Weighted clusters for the spin-1/2 ring-exchange model on the sodalite net, K = 0.1

Spins 1/2 sit on the infinite sodalite net (the edges of packed truncated octahedra). Its 3D cell has six sites (A1 to A6), and A5(0,0,−1) is A5 shifted by (0,0,−1) cells. Each cell's twelve bonds are equivalent, with J = 1: A1–A2, A1–A3, A1–A4, A1–A5(0,0,−1), A2–A3(−1,0,0), A2–A5, A2–A6, A3–A4(0,−1,0), A3–A6(0,−1,−1), A4–A5(1,1,0), A4–A6, A5–A6(0,−1,0).
H = Σ J Sᵢ·Sⱼ + K Σ R counts each bond once, with K = 0.1 and ħ = 1. Each cell has a term R on the rings A1–A2–A6–A4, A1–A3–A6(0,−1,−1)–A5(0,0,−1) and A2–A3(−1,0,0)–A4(−1,−1,0)–A5. It is the cyclic permutation of the four spins plus its inverse. Bound the ground-state energy per site, e.

Bounds are rounded outwards (lower ones down, upper ones up). Unless stated otherwise, gaps and percentages come from the printed numbers.

Let c be the mean of ⟨S·S⟩ over the bonds and r that of ⟨R⟩ over the rings. Then e = 2c + 0.05 r. One bond has S·S = −3/4, 1/4 at total spin 0, 1, with levels −0.75, 0.25. R lies between −2 and 2. Term by term, e ≥ −2 × 0.75 − (1/2) × 0.2 = −1.6000.

Any state bounds e from above. These repeat a unit along the given cell vectors, perhaps with commuting or disjoint gates on top, so that interval arithmetic can evaluate them on the infinite lattice.
optimized unit | repeated by | e ≤
twelve unentangled spins | (1,1,0) (1,0,1) (0,1,1) | −0.5 + 10⁻⁶
two 12-site clusters | (1,2,1) (1,0,1) (1,0,−1) | −0.5943
two 12-site clusters joined by six 4-site gates | (1,1,2) (1,−1,0) (0,1,−1) | −0.6445

For Anderson's cluster bound, spread one cell's total couplings, 12 for c and 0.3 for r, over the matching terms in a cluster, to make an operator W. Averaged over its symmetry copies, ⟨W⟩ = 6e in the ground state, so e ≥ λ/6 for its lowest eigenvalue λ. The weights can be tuned, and other terms added with weights that cancel over equivalent places, since neither changes that average. These are six of 36 clusters tried with tuned weights, each the best trade-off of bound and simplicity in its size range, except V, picked as a weaker contrast:
I, a square with two of its eight neighbours: A1, A2, A6, A4, A3(0,1,0), A5(1,1,0)
II, a square with four of its eight neighbours: A1, A2, A6, A4, A3, A5(0,1,0), A5(0,0,−1), A3(0,1,1)
III, a square with six of its eight neighbours and one further site: A1, A2, A6, A4, A3(0,1,0), A5(1,1,0), A2(1,1,0), A3, A5(0,1,0), A5(0,0,−1), A3(0,1,1)
IV, A1 with its four neighbours and eight further sites: A1, A2, A4, A3, A5(0,0,−1), A6(0,−1,−1), A6, A2(1,0,0), A2(0,0,−1), A3(0,1,0), A5(1,1,0), A4(0,−1,0), A4(−1,−1,−1)
V, A1 with its four neighbours and eight further sites: A1, A2, A3, A4, A5(0,0,−1), A6, A6(0,−1,−1), A5(0,1,0), A2(0,−1,−1), A3(0,1,1), A4(0,−1,−1), A1(0,1,1), A1(0,−1,−1)
VI, A1 with its four neighbours and ten further sites: A1, A2, A3, A4, A5(0,0,−1), A6, A6(0,−1,−1), A5, A2(1,0,0), A2(0,0,−1), A3(−1,0,0), A3(0,1,0), A4(0,−1,0), A5(1,1,0), A4(−1,−1,−1)

The table has certified lower bounds on e, with the number of free weights in brackets. The gap is from a row's best bound to the best trial state's energy, relative to 0.6570, that state's depth below the infinite-temperature energy 0.0125.
cluster | sites | bonds | equal weights | tuned weights | added pair terms | added four-site terms | gap | seconds
I | 6 | 6 | −0.7788 | −0.7406 (2) | −0.7406 (4) | −0.7406 (6) | 15% | <0.1
II | 8 | 8 | −0.7323 | −0.7185 (1) | −0.7036 (3) | −0.6993 (5) | 8.3% | 0.3
III | 11 | 12 | −0.7423 | −0.7073 (5) | −0.6936 (13) | −0.6914 (88) | 7.1% | 9
IV | 13 | 14 | −0.7387 | −0.6984 (9) | −0.6786 (36) | not run | 5.2% | 3
V | 13 | 16 | −0.7485 | −0.7118 (4) | −0.6858 (12) | −0.6846 (121) | 6.1% | 42
VI | 15 | 16 | −0.7247 | −0.6902 (2) | −0.6771 (9) | not run | 5.0% | 9
On VI, tuned weights close 43% of the gap from −0.7247 and added pair terms 16%.

Number the sites of VI from 1 to 15. Each row's terms share its weight evenly.
for | terms | equal weight | mean in a ground state of that W | tuned weight
c | 1–2, 1–3, 1–4, 1–5 | 3 | −0.267 | 6.2
c | 2–6, 3–7, 4–6, 5–7 | 3 | −0.323 | 2.6
c | 2–8, 2–11, 3–9, 3–13, 4–12, 4–14, 5–10, 5–15 | 6 | −0.420 | 3.2
r | 1–2–6–4, 1–3–7–5 | 0.3 | −0.193 | 0.3
Equal weights let c be −0.420 on 2–8 but −0.267 on the equivalent 1–2. Tuning gives these two terms the weights 0.40 and 1.6, and both means become −0.348 in a mixture of the tuned W's lowest states. For total Sᶻ = 3/2, 5/2, 7/2, 9/2, 11/2, W's lowest levels are −4.1408, −4.1408, −4.1408, −3.4002, −2.5389, and no other sector goes below the least of them. With these rounded weights, interval Cholesky factorization proves W ≥ −4.1408, so e ≥ −0.6902.

That optimum still tells apart operators that the lattice makes equivalent. Added terms equalize the sets (a), (b) and (c) in turn, each the best of up to four tried, using six of the seven further free weights.
set | added terms | mean just before its turn | weight
(a) | S·S on 1–8, 1–9, 1–10, 1–11, 1–12, 1–13, 1–14, 1–15 | 0.194 | −2.16
(a) | S·S on 2–3, 2–5, 3–4, 4–5 | 0.197 | 0.26
(a) | S·S on 6–8, 6–11, 6–12, 6–14, 7–9, 7–10, 7–13, 7–15 | 0.238 | 1.73
(a) | S·S on 8–13, 9–14, 10–12, 11–15 | 0.229 | 0.17
(b) | S·S on 1–6, 1–7 | 0.221 | −1.83
(b) | S·S on 2–4, 3–5 | 0.224 | 1.17
(b) | S·S on 8–11, 9–13, 10–15, 12–14 | 0.250 | 0.66
(c) | S·S on 2–7, 3–6, 4–7, 5–6 | −0.230 | −0.5
(c) | S·S on 2–12, 2–14, 3–10, 3–15, 4–8, 4–11, 5–9, 5–13 | −0.219 | 0.5
The four earlier weights are now 7.32, 2.08, 2.6, 0.3. With this rounding, W ≥ −4.0646, so e ≥ −0.6775, a gain of 0.0127. With unrounded weights, the three steps bring 72.1%, 24.5% and 3.4% of the gain. The table's −0.6771 comes from a separate certificate, with all nine free weights tuned to seven decimals.

The best lower bound is the table's entry for VI with added pair terms, whose certificate isn't printed. So −0.6771 ≤ e ≤ −0.6445, which is 0.1445 to 0.1771 below the unentangled state's −0.5. Diagonalizing 12 sites with periods (1,1,0) (1,0,1) (0,1,1) gives an uncertified −0.7195, which the lower bound rules out for the infinite lattice.
uncertified mean | optimum of cluster VI | best trial state | difference × coefficient in e
c | −0.3402 | −0.3257 | 0.0290
r | 0.0659 | 0.1367 | 0.0035
The last column adds up to 0.0325, which differs from cluster VI's gap of 0.0326 owing to rounding.

Retuning cluster IV, without added terms, at other values of K gives these bounds, beside its uncertified means:
K | e ≥ | c | r
−0.5 | −0.9152 | −0.32 | 1.11
−0.3 | −0.8145 | −0.34 | 0.90
−0.1 | −0.7383 | −0.35 | 0.61
0.3 | −0.7274 | −0.28 | −1.13
0.5 | −0.8617 | −0.26 | −1.38
0.9 | −1.1450 | −0.25 | −1.44
Used as a trial state at another K, the original ground state has energy e + (0.5 r)(K − 0.1), which can't be below that row's bound. Since e ≤ −0.6445, K = 0.3 gives r ≥ (−0.7274 + 0.6445)/0.1 ≥ −0.829 and K = −0.3 gives r ≤ (−0.8145 + 0.6445)/(−0.2) ≤ 0.850.